# Ruling out fractional charges with products of consecutive integers: 8 electrons in 7 orbitals of methanethiol with its C–S bond stretched to 2.15 Å

Methanethiol (CH₄S, SMILES CS), with its C–S bond stretched from 1.82 to 2.15 Å. Bond lengths in Å: C–H3, C–H5 1.09. We keep 8 electrons in 7 atom-centred combinations of RHF/6-31G* orbitals, and freeze the other 18. They are 1 = sp(C→H3), 2 = s(H3), 3 = sp(C→H5), 4 = s(H5), 5 = p(S), 6 = sp(C→S), 7 = sp(S→C). Only h_pp and the Coulomb integrals (pp|qq) are kept, with the mean field of the other repulsion integrals included in h.

H = Σ h_pq E_pq + ½ Σ (pq|rs) (E_pq E_rs − δ_qr E_ps), where E_pq = a†_p↑ a_q↑ + a†_p↓ a_q↓. It is defined by these rounded integrals, in units of 5 millihartree, with h_pq = h_qp and (pq|rs) = (qp|rs) = (rs|pq). Any others are zero.
h11 = −670, h22 = −491, h33 = −670, h44 = −491, h55 = −472, h66 = −667, h77 = −535
(11|11) = 160, (11|22) = 100, (11|33) = 128, (11|44) = 75, (11|55) = 44, (11|66) = 121, (11|77) = 55, (22|22) = 164, (22|33) = 75, (22|44) = 52, (22|55) = 37, (22|66) = 73, (22|77) = 42, (33|33) = 160, (33|44) = 100, (33|55) = 44, (33|66) = 121, (33|77) = 55, (44|44) = 164, (44|55) = 37, (44|66) = 73, (44|77) = 42, (55|55) = 93, (55|66) = 52, (55|77) = 87, (66|66) = 135, (66|77) = 68, (77|77) = 109

Proved bounds with decimals are rounded down, and the gaps between bounds come from the printed numbers. Means, estimates and other approximate numbers below are rounded one at a time, so a list of them can miss its exact total in the last digit, and one that shows as zero may just be small. The bounds and gains that are used to compare choices come from unrounded coefficients, so a proof with rounded ones can differ from them. Choices that are combined are tuned again together, so their gains do not simply add.

With no hopping, H depends only on the occupations n_p, which are 0, 1 or 2 and add up to 8:
H = Σ h_pp n_p + ½ Σ (pp|pp) n_p (n_p − 1) + Σ_{p<q} (pp|qq) n_p n_q.
Its lowest value E belongs to the best way of assigning whole electrons to the atoms' orbitals. Finding that is hard in general, and a lower bound that is to stay tight as a real molecule's bonds are pulled apart has to solve a problem of this type. The aim is to prove which assignment is best without listing them all.

## Letting the occupations be any real numbers

Eliminate n7 with the total, and complete the square in each of the others. The weights are all positive, and the constant that is left gives E ≥ −2607.33. All the squares vanish when every orbital has the same potential, as in electronegativity equalization, which happens at
n ≈ (0.99, 0.74, 0.99, 0.74, 1.79, 1.33, 1.42).

## A good assignment

Rounding these so as to keep their total gives the occupations 1111211, with the energy −2593. Now try moving one electron at a time.
From 1111211, the best moves change the energy by 10 for 1 → 6, 30 for 2 → 6, 10 for 3 → 6 and 1 for 5 → 7. None of them lowers it, so E ≤ −2593.

## Using that they are integers

Any sum q of occupations, with signs, is an integer, so (q − k)(q − k − 1) ≥ 0 for every integer k. Products of any two of the n_p and 2 − n_p are nonnegative too. We may subtract positive multiples of these from H, so long as its quadratic part stays positive, and complete the squares again. A product can help only if it is negative where the bound is now reached. And if the proof is to be exact, the product must be zero for the best assignment.

So in each round we use the unrounded occupations to evaluate (q − k)(q − k − 1) for every short sum q, with the k that makes it lowest, and every product of two of the n_p and 2 − n_p. Each table below has up to ten of the negative ones, picked to favour those that are short, strongly negative, and zero for our assignment. Rounding their tuned multiples can make the quadratic part negative, so we try five choices of safety margin and number of decimals, and keep the first whose bound rounds up to the highest integer.

## Round 1

With sums of up to four occupations, there are 560 products to choose from.

| product | its value there | gain, if it alone is added (computed) |
| --- | --- | --- |
| (n5 − 1)(n5 − 2) | −0.16 | 0.6 |
| (n6 − 1)(n6 − 2) | −0.22 | 1.5 |
| (n7 − 1)(n7 − 2) | −0.24 | 2.1 |
| n2 (n2 − 1) | −0.19 | 3.7 |
| n4 (n4 − 1) | −0.19 | 3.7 |
| (n1 + n7 − 2)(n1 + n7 − 3) | −0.24 | 1.1 |
| (n2 + n4 − 1)(n2 + n4 − 2) | −0.25 | 6.7 |
| (n2 + n5 − 2)(n2 + n5 − 3) | −0.25 | 2.6 |
| (n3 + n7 − 2)(n3 + n7 − 3) | −0.24 | 1.1 |
| (n4 + n5 − 2)(n4 + n5 − 3) | −0.25 | 2.6 |

Each of these is zero for 1111211.

Tuning all the multiples together, and leaving out those that add little, subtract
6(n5 − 1)(n5 − 2) + 11(n6 − 1)(n6 − 2) + 5(n7 − 1)(n7 − 2) + 34 n2 (n2 − 1) + 34 n4 (n4 − 1)
Completing the squares exactly then gives E ≥ −2594.42.

## Round 2

With the best multiples the quadratic part becomes flat in some directions, so the bound is now reached on a whole line or plane, and what matters is a product's mean over a distribution there. The distribution that the products so far can't rule out has means and variances of about
(0.90, 1.00, 0.90, 1.00, 1.83, 1.10, 1.27) and (0.01, 0.00, 0.01, 0.00, 0.14, 0.09, 0.20).

| product | its mean there | gain, if it alone is added (computed) |
| --- | --- | --- |
| n1 (n1 − 1) | −0.08 | 0.2 |
| n3 (n3 − 1) | −0.08 | 0.2 |
| (n5 − n6)(n5 − n6 − 1) | −0.19 | 0.5 |
| (n6 + n7 − 2)(n6 + n7 − 3) | −0.21 | 0.5 |
| (n1 + n5 − n6 − 1)(n1 + n5 − n6 − 2) | −0.23 | 0.3 |
| (n1 − n6 − n7 + 2)(n1 − n6 − n7 + 1) | −0.25 | 0.4 |
| (n2 + n6 + n7 − 3)(n2 + n6 + n7 − 4) | −0.20 | 0.3 |
| (n3 + n5 − n6 − 1)(n3 + n5 − n6 − 2) | −0.23 | 0.3 |
| (n3 − n6 − n7 + 2)(n3 − n6 − n7 + 1) | −0.25 | 0.4 |
| (n4 + n6 + n7 − 3)(n4 + n6 + n7 − 4) | −0.20 | 0.3 |

Each of these is zero for 1111211.

Tuning all the multiples together, and leaving out those that add little, subtract in all
5(n6 − 1)(n6 − 2) + 8(n7 − 1)(n7 − 2) + 38 n2 (n2 − 1) + 38 n4 (n4 − 1) + 7 n1 (n1 − 1) + 7 n3 (n3 − 1) + 4(n6 + n7 − 2)(n6 + n7 − 3)
Completing the squares exactly then gives E ≥ −2593.43.

## Result

Every assignment has an integer energy, so the bound can be rounded up. That proves that E = −2593 exactly for this Hamiltonian, and that no assignment is better than 1111211. Letting the occupations be any real numbers made the first bound too low by about 72 millihartree.

# The same method for 8 electrons in 7 orbitals of methanethiol with its C–S bond stretched to 3.10 Å

Methanethiol (CH₄S, SMILES CS), with its C–S bond stretched from 1.82 to 3.10 Å. Bond lengths in Å: C–H3, C–H5 1.09. We keep 8 electrons in 7 atom-centred combinations of RHF/6-31G* orbitals, and freeze the other 18. They are 1 = sp(C→H3), 2 = s(H3), 3 = sp(C→H5), 4 = s(H5), 5 = pz(S), 6 = p(C→S), 7 = p(S→C). Only h_pp and the Coulomb integrals (pp|qq) are kept, with the mean field of the other repulsion integrals included in h.

H = Σ h_pq E_pq + ½ Σ (pq|rs) (E_pq E_rs − δ_qr E_ps), where E_pq = a†_p↑ a_q↑ + a†_p↓ a_q↓. It is defined by these rounded integrals, in units of 5 millihartree, with h_pq = h_qp and (pq|rs) = (qp|rs) = (rs|pq). Any others are zero.
h11 = −620, h22 = −460, h33 = −620, h44 = −460, h55 = −415, h66 = −586, h77 = −439
(11|11) = 161, (11|22) = 100, (11|33) = 127, (11|44) = 74, (11|55) = 32, (11|66) = 117, (11|77) = 38, (22|22) = 165, (22|33) = 74, (22|44) = 52, (22|55) = 28, (22|66) = 72, (22|77) = 32, (33|33) = 161, (33|44) = 100, (33|55) = 32, (33|66) = 117, (33|77) = 38, (44|44) = 165, (44|55) = 28, (44|66) = 72, (44|77) = 32, (55|55) = 92, (55|66) = 37, (55|77) = 81, (66|66) = 120, (66|77) = 44, (77|77) = 92

With no hopping, H depends only on the occupations n_p, which are 0, 1 or 2 and add up to 8:
H = Σ h_pp n_p + ½ Σ (pp|pp) n_p (n_p − 1) + Σ_{p<q} (pp|qq) n_p n_q.
Its lowest value E belongs to the best way of assigning whole electrons to the atoms' orbitals.

## Letting the occupations be any real numbers

Eliminate n7 with the total, and complete the square in each of the others. The weights are all positive, and the constant that is left gives E ≥ −2372.51. All the squares vanish when every orbital has the same potential, as in electronegativity equalization, which happens at
n ≈ (1.02, 0.71, 1.02, 0.71, 1.77, 1.25, 1.53).

## A good assignment

Rounding these so as to keep their total gives the occupations 1111211, with the energy −2358. Now try moving one electron at a time.
From 1111211, the best moves change the energy by 13 for 1 → 6, 32 for 2 → 6, 13 for 3 → 6 and 3 for 5 → 7. None of them lowers it, so E ≤ −2358.

## Round 1

With sums of up to four occupations, there are 560 products to choose from.

| product | its value there | gain, if it alone is added (computed) |
| --- | --- | --- |
| (n5 − 1)(n5 − 2) | −0.18 | 0.6 |
| (n6 − 1)(n6 − 2) | −0.19 | 0.7 |
| (n7 − 1)(n7 − 2) | −0.25 | 2.1 |
| n2 (n2 − 1) | −0.21 | 4.5 |
| n4 (n4 − 1) | −0.21 | 4.5 |
| (n1 + n7 − 2)(n1 + n7 − 3) | −0.25 | 1.2 |
| (n2 + n4 − 1)(n2 + n4 − 2) | −0.24 | 5.3 |
| (n2 + n5 − 2)(n2 + n5 − 3) | −0.25 | 2.1 |
| (n3 + n7 − 2)(n3 + n7 − 3) | −0.25 | 1.2 |
| (n4 + n5 − 2)(n4 + n5 − 3) | −0.25 | 2.1 |

Each of these is zero for 1111211.

Tuning all the multiples together, and leaving out those that add little, subtract
6(n6 − 1)(n6 − 2) + 9(n7 − 1)(n7 − 2) + 35 n2 (n2 − 1) + 35 n4 (n4 − 1)
Completing the squares exactly then gives E ≥ −2359.39.

## Round 2

With the best multiples the quadratic part becomes flat in some directions, so the bound is now reached on a whole line or plane, and what matters is a product's mean over a distribution there. The distribution that the products so far can't rule out has means and variances of about
(0.92, 1.00, 0.92, 1.00, 1.84, 1.02, 1.30) and (0.00, 0.00, 0.00, 0.00, 0.14, 0.02, 0.21).

| product | its mean there | gain, if it alone is added (computed) |
| --- | --- | --- |
| n1 (n1 − 1) | −0.07 | 0.2 |
| n3 (n3 − 1) | −0.07 | 0.2 |
| (n1 + n3 − 1)(n1 + n3 − 2) | −0.12 | 0.8 |
| (n5 + n7 − 3)(n5 + n7 − 4) | −0.11 | 1.1 |
| (n6 + n7 − 2)(n6 + n7 − 3) | −0.11 | 0.1 |
| (n1 + n5 − n6 − 1)(n1 + n5 − n6 − 2) | −0.16 | 0.1 |
| (n1 − n5 − n7 + 3)(n1 − n5 − n7 + 2) | −0.17 | 0.6 |
| (n3 + n5 − n6 − 1)(n3 + n5 − n6 − 2) | −0.16 | 0.1 |
| (n3 − n5 − n7 + 3)(n3 − n5 − n7 + 2) | −0.17 | 0.6 |
| (n1 + n3 + n5 − n6 − 2)(n1 + n3 + n5 − n6 − 3) | −0.20 | 0.1 |

Each of these is zero for 1111211.

Tuning all the multiples together, and leaving out those that add little, subtract in all
4(n6 − 1)(n6 − 2) + 7(n7 − 1)(n7 − 2) + 35 n2 (n2 − 1) + 35 n4 (n4 − 1) + 7(n1 − n5 − n7 + 3)(n1 − n5 − n7 + 2) + 7(n3 − n5 − n7 + 3)(n3 − n5 − n7 + 2)
Completing the squares exactly then gives E ≥ −2358.09.

## Result

Every assignment has an integer energy, so the bound can be rounded up. That proves that E = −2358 exactly for this Hamiltonian, and that no assignment is better than 1111211. Letting the occupations be any real numbers made the first bound too low by about 73 millihartree.

# The same method for 8 electrons in 7 orbitals of methanethiol with its C–S bond stretched to 4.60 Å

Methanethiol (CH₄S, SMILES CS), with its C–S bond stretched from 1.82 to 4.60 Å. Bond lengths in Å: C–H3, C–H5 1.09. We keep 8 electrons in 7 atom-centred combinations of RHF/6-31G* orbitals, and freeze the other 18. They are 1 = sp(C→H3), 2 = s(H3), 3 = sp(C→H5), 4 = s(H5), 5 = pz(S), 6 = p(C→S), 7 = p(S→C). Only h_pp and the Coulomb integrals (pp|qq) are kept, with the mean field of the other repulsion integrals included in h.

H = Σ h_pq E_pq + ½ Σ (pq|rs) (E_pq E_rs − δ_qr E_ps), where E_pq = a†_p↑ a_q↑ + a†_p↓ a_q↓. It is defined by these rounded integrals, in units of 5 millihartree, with h_pq = h_qp and (pq|rs) = (qp|rs) = (rs|pq). Any others are zero.
h11 = −584, h22 = −434, h33 = −584, h44 = −434, h55 = −367, h66 = −540, h77 = −372
(11|11) = 161, (11|22) = 100, (11|33) = 126, (11|44) = 74, (11|55) = 22, (11|66) = 117, (11|77) = 25, (22|22) = 165, (22|33) = 74, (22|44) = 52, (22|55) = 20, (22|66) = 73, (22|77) = 22, (33|33) = 161, (33|44) = 100, (33|55) = 22, (33|66) = 117, (33|77) = 25, (44|44) = 165, (44|55) = 20, (44|66) = 73, (44|77) = 22, (55|55) = 92, (55|66) = 24, (55|77) = 80, (66|66) = 118, (66|77) = 27, (77|77) = 88

With no hopping, H depends only on the occupations n_p, which are 0, 1 or 2 and add up to 8:
H = Σ h_pp n_p + ½ Σ (pp|pp) n_p (n_p − 1) + Σ_{p<q} (pp|qq) n_p n_q.
Its lowest value E belongs to the best way of assigning whole electrons to the atoms' orbitals.

## Letting the occupations be any real numbers

Eliminate n7 with the total, and complete the square in each of the others. The weights are all positive, and the constant that is left gives E ≥ −2200.88. All the squares vanish when every orbital has the same potential, as in electronegativity equalization, which happens at
n ≈ (1.01, 0.71, 1.01, 0.71, 1.80, 1.28, 1.48).

## A good assignment

Rounding these so as to keep their total gives the occupations 1111211, with the energy −2187. Now try moving one electron at a time.
From 1111211, the best moves change the energy by 14 for 1 → 6, 14 for 3 → 6, 4 for 5 → 7 and 31 for 6 → 1. None of them lowers it, so E ≤ −2187.

## Round 1

With sums of up to four occupations, there are 560 products to choose from.

| product | its value there | gain, if it alone is added (computed) |
| --- | --- | --- |
| (n5 − 1)(n5 − 2) | −0.16 | 0.4 |
| (n6 − 1)(n6 − 2) | −0.20 | 0.9 |
| (n7 − 1)(n7 − 2) | −0.25 | 2.2 |
| n2 (n2 − 1) | −0.21 | 4.5 |
| n4 (n4 − 1) | −0.21 | 4.5 |
| (n1 + n7 − 2)(n1 + n7 − 3) | −0.25 | 1.5 |
| (n2 + n4 − 1)(n2 + n4 − 2) | −0.24 | 5.3 |
| (n2 + n5 − 2)(n2 + n5 − 3) | −0.25 | 2.1 |
| (n3 + n7 − 2)(n3 + n7 − 3) | −0.25 | 1.5 |
| (n4 + n5 − 2)(n4 + n5 − 3) | −0.25 | 2.1 |

Each of these is zero for 1111211.

Tuning all the multiples together, and leaving out those that add little, subtract
5(n6 − 1)(n6 − 2) + 7(n7 − 1)(n7 − 2) + 34 n2 (n2 − 1) + 34 n4 (n4 − 1)
Completing the squares exactly then gives E ≥ −2188.53.

## Round 2

With the best multiples, the squares now vanish at n ≈ (0.94, 1.00, 0.94, 1.00, 2.12, 1.00, 1.00).

| product | its value there | gain, if it alone is added (computed) |
| --- | --- | --- |
| (n5 − 2)(n5 − 3) | −0.11 | 0.1 |
| n1 (n1 − 1) | −0.06 | 0.1 |
| n3 (n3 − 1) | −0.06 | 0.1 |
| n5 (2 − n5) | −0.26 | 0.3 |
| (n1 + n3 − 1)(n1 + n3 − 2) | −0.11 | 0.7 |
| (n1 − n5 + 2)(n1 − n5 + 1) | −0.15 | 0.1 |
| (n2 + n5 − 3)(n2 + n5 − 4) | −0.11 | 0.1 |
| (n3 − n5 + 2)(n3 − n5 + 1) | −0.15 | 0.1 |
| (n5 + n6 − 3)(n5 + n6 − 4) | −0.11 | 0.1 |
| (n1 + n3 − n5 + 1)(n1 + n3 − n5) | −0.19 | 0.2 |

Each of these is zero for 1111211.

Tuning all the multiples together, and leaving out those that add little, subtract in all
10(n7 − 1)(n7 − 2) + 38 n2 (n2 − 1) + 38 n4 (n4 − 1) + 7 n1 (n1 − 1) + 7 n3 (n3 − 1) + 2 n5 (2 − n5)
Completing the squares exactly then gives E ≥ −2187.96.

## Result

Every assignment has an integer energy, so the bound can be rounded up. That proves that E = −2187 exactly for this Hamiltonian, and that no assignment is better than 1111211. Letting the occupations be any real numbers made the first bound too low by about 69 millihartree.